Random isotopes in a harmonic stacked kagome lattice: the zero-point energy

Atoms of mass 1 on the infinite stacked kagome lattice (kagome layers directly above one another) have one displacement x each. A site has 4 in-plane bonds and 2 interlayer bonds. A bond costs ½K(x_i − x_j)², with K = 1 (in-plane) and 1 (interlayer). Independently, with probability 2/3, each atom has its mass multiplied by 1/4.
Bound the quantum ground-state energy per atom, e, with ħ = 1.

Bounds and ranges, including those in percent, are rounded outwards (lower ends down, upper ends up). Gaps and other percentages come from the printed bounds.

Let ξ = 1 or 4 be the factor on an atom's inverse mass, so that ξ_k = ⟨ξᵏ⟩ = 3, 11, 43, 171, 683. With D the force-constant matrix in mass-weighted coordinates, e = ½ tr √D per atom. This is 1.19186 to 1.19190 if every ξ = 1, and 2.38372 to 2.38380 if every ξ = 4. It is jointly concave in the ξ's and, as a trace norm, jointly convex in their square roots. By Jensen's inequality, the uniform crystal with ξ = 3 gives e ≤ 2.0645, and that with ξ = 25/9 = ⟨√ξ⟩² gives e ≥ 1.9864. The latter is also the energy of two pure domains, up to rounding.

At most μ₀ = 1 mode per atom can have ω > 0. The moments μ_k = tr Dᵏ per atom are sums over closed walks on the atoms. Staying has the weight 6/m, and stepping along a bond −K/m. Using one atom j times brings a factor ξ_j:
μ₁ = 6ξ₁ = 18
μ₂ = 36ξ₂ + 6ξ₁² = 450
μ₃ = 216ξ₃ + 108ξ₁ξ₂ − 4ξ₁³ = 12744
μ₄ = 1296ξ₄ + 864ξ₁ξ₃ + 438ξ₂² − 36ξ₁²ξ₂ + 16ξ₁⁴ = 383802
μ₅ = 7776ξ₅ + 6480ξ₁ξ₄ + 6660ξ₂ξ₃ + 180ξ₁²ξ₃ + 160ξ₁ξ₂² + 400ξ₁³ξ₂ − 40ξ₁⁵ = 12022248

Now 2e sums ω over the modes, and μ_k sums ω²ᵏ. By Hölder's inequality, e ≤ ½√(μ₀μ₁) ≤ 2.1214 and e ≥ ½√(μ₁³/μ₂) ≥ 1.7999. Polynomials that are nonnegative for ω ≥ 0 and have no odd power beyond ω, summed over the modes, do better:
(ω − 3)²(ω − 5)²(ω² + 16ω + 79) = ω⁶ − 83ω⁴ + 3811ω² − 15360ω + 17775 ≥ 0, so 30720e ≤ 17775μ₀ + 3811μ₁ − 83μ₂ + μ₃, or e ≤ 2.0107.
ω(ω − 4)²(ω − 6)²(31ω³ + 620ω² + 4444ω + 12000) = 31ω⁸ − 3368ω⁶ + 137968ω⁴ − 3200256ω² + 6912000ω ≥ 0, so 13824000e ≥ 3200256μ₁ − 137968μ₂ + 3368μ₃ − 31μ₄, or e ≥ 1.9200.

Such polynomials with n double roots need the moments up to μ_2n, and the best roots are Gauss nodes. The moments are exact, from an expansion in the fluctuations of ξ with the listed number of terms.
n | μ_2n/μ_(2n−1) | terms | e ≥ | e ≤ | gap/upper bound | seconds from n − 1 to n
2 | 30.1 | 472 | 1.931 | 2.006 | 3.7% | 0.007
3 | 32.2 | 3923 | 1.9721 | 1.9935 | 1.1% | 0.01
4 | 33.6 | 30873 | 1.9824 | 1.9911 | 0.44% | 0.07
5 | 34.4 | 235409 | 1.9857 | 1.9902 | 0.23% | 0.6
6 | 35.1 | 1778114 | 1.98745 | 1.98978 | 0.12% | 6
In all, 1.98745 ≤ e ≤ 1.98978.

The random mixture lies 0.04% to 0.17% above two pure domains, so zero-point motion strictly favours demixing. At other probabilities, with n = 5 or the domains for the lower bound:
probability | μ₁ | μ₂ | e ≥ | e ≤ | excess over domains
0.1 | 7.8 | 100.14 | 1.31104 (domains) | 1.31308 | at most 0.16%
0.25 | 10.5 | 189.375 | 1.4898 (domains) | 1.4932 | at most 0.23%
0.5 | 15 | 343.5 | 1.7877 (domains) | 1.7919 | at most 0.23%
0.75 | 19.5 | 504.375 | 2.0857 (domains) | 2.0890 | at most 0.16%
0.9 | 22.2 | 604.14 | 2.26453 (domains) | 2.26630 | at most 0.078%